Model of an ion on its first red and second blue sidebands: second level of a sector

A doublet (σz = ±1, σ₊ = σ₋† = |↑⟩⟨↓|) couples to an untruncated oscillator a. In units of a's quantum,
H = a†a + 2.5σz + 0.8(aσ₊ + a†σ₋) + 0.3(a†²σ₊ + a²σ₋).
Enclose the second-lowest eigenvalue E among the states that H connects to |0,↑⟩ (no quanta).

Bounds are rounded outwards (lower ones down, upper ones up). Gaps and percentage errors come from the printed numbers.

a²σ₋ annihilates |0,↑⟩, and a†σ₋ and a†²σ₊ alternately generate |0,↑⟩, |1,↓⟩, |3,↑⟩, |4,↓⟩, |6,↑⟩, …. In this chain d(n) = ⟨n|H|n⟩ and β(n) = ⟨n−1|H|n⟩², counting sites from 0.
|3j,↑⟩: d(2j) = 3j + 2.5, β(2j) = 0.09(3j)(3j−1).
|3j+1,↓⟩: d(2j+1) = (3j+1) − 2.5 = 3j − 1.5, β(2j+1) = 0.64(3j+1).
Thus d = 2.5, −1.5, 5.5, 1.5, 8.5, 4.5, 11.5, 7.5, … and β = 0, 0.64, 0.54, 2.56, 2.7, 4.48, 6.48, 6.4, ….

For any weight q > 0, a link can lower the energy by at most qψ(n)² + (β/q)ψ(n−1)², by a completed square. So H ≥ diag R, with R(n) = d(n) − q(n) − β(n+1)/q(n+1) and q(0) = 0. For the tail, q(2j) = 0.9(3j) and q(2j+1) = 0.4(3j+1) give
R(2j) = 3j + 2.5 − 0.9(3j) − 1.6 = 0.3j + 0.9,
R(2j+1) = 3j − 1.5 − 0.4(3j+1) − 0.1(3j+2) = 1.5j − 2.1.
Beyond site 7, R(n) ≥ R(8) = 2.1 ≥ x = 0.587, so there the pivots of H − x, eliminated inwards by p(n) = d(n) − x − β(n+1)/p(n+1), are at least q(n). From q(8) = 10.8, rounding down:
p(7): 6.913 − 11.88/10.8 → 5.813
p(6): 10.913 − 6.4/5.813 → 9.812
p(5): 3.913 − 6.48/9.812 → 3.252
p(4): 7.913 − 4.48/3.252 → 6.535
p(3): 0.913 − 2.7/6.535 → 0.499
p(2): 4.913 − 2.56/0.499 → −0.218
p(1): −2.087 + 0.54/0.218 → 0.39
p(0): 1.913 − 0.64/0.39 → 0.271
With one negative pivot, Sylvester's law of inertia allows at most one level below x, so E ≥ 0.587.

Cutting the chain after site 7 can only raise each level (Ritz). At x = 0.59, rounding up:
p(7): 6.91 → 6.91
p(6): 10.91 − 6.4/6.91 → 9.984
p(5): 3.91 − 6.48/9.984 → 3.261
p(4): 7.91 − 4.48/3.261 → 6.537
p(3): 0.91 − 2.7/6.537 → 0.497
p(2): 4.91 − 2.56/0.497 → −0.24
p(1): −2.09 + 0.54/0.24 → 0.16
p(0): 1.91 − 0.64/0.16 → −2.09
Two are negative, so E < 0.59.

Likewise, with more digits and enough sites to converge, for levels 1 to 3:
level | uncoupled | lower | upper
1 | −1.5 | −1.7359 | −1.7358
2 | 1.5 | 0.5882 | 0.5883
3 | 2.5 | 2.6488 | 2.6489
Levels 2 and 3 stay at least 2.06 apart.

Levels 1 to 3 have the mean spacing D ≈ 2.19. Each row is a separate certificate, whose pivots keep more digits than the worked ones.
last site kept | lower (pivots) | upper (chain cut there) | gap/D | time
1 | −0.60 (tail) | 2.66 | 1.5 | 3 ms
2 | −0.60 (tail) | 2.65 | 1.5 | 3 ms
4 | 0.575 | 0.651 | 0.035 | 4 ms
6 | 0.5873 | 0.5897 | 0.0011 | 3 ms
9 | 0.5882481 | 0.5882508 | 1.2e-6 | 4 ms
11 | 0.588248654 | 0.588248673 | 8.7e-9 | 4 ms
(tail): set by the least R further out.

The uncertified eigenvector's largest weights are 83.4% on |4,↓⟩, 8.1% on |3,↑⟩ and 5.3% on |6,↑⟩, with ⟨a†a⟩ ≈ 4.07 and ⟨σz⟩ ≈ −0.727. Second-order perturbation theory about site 3 gives 1.5 − 2.56/4 − 2.7/7 ≈ 0.474, which is too low by 5.2% of D.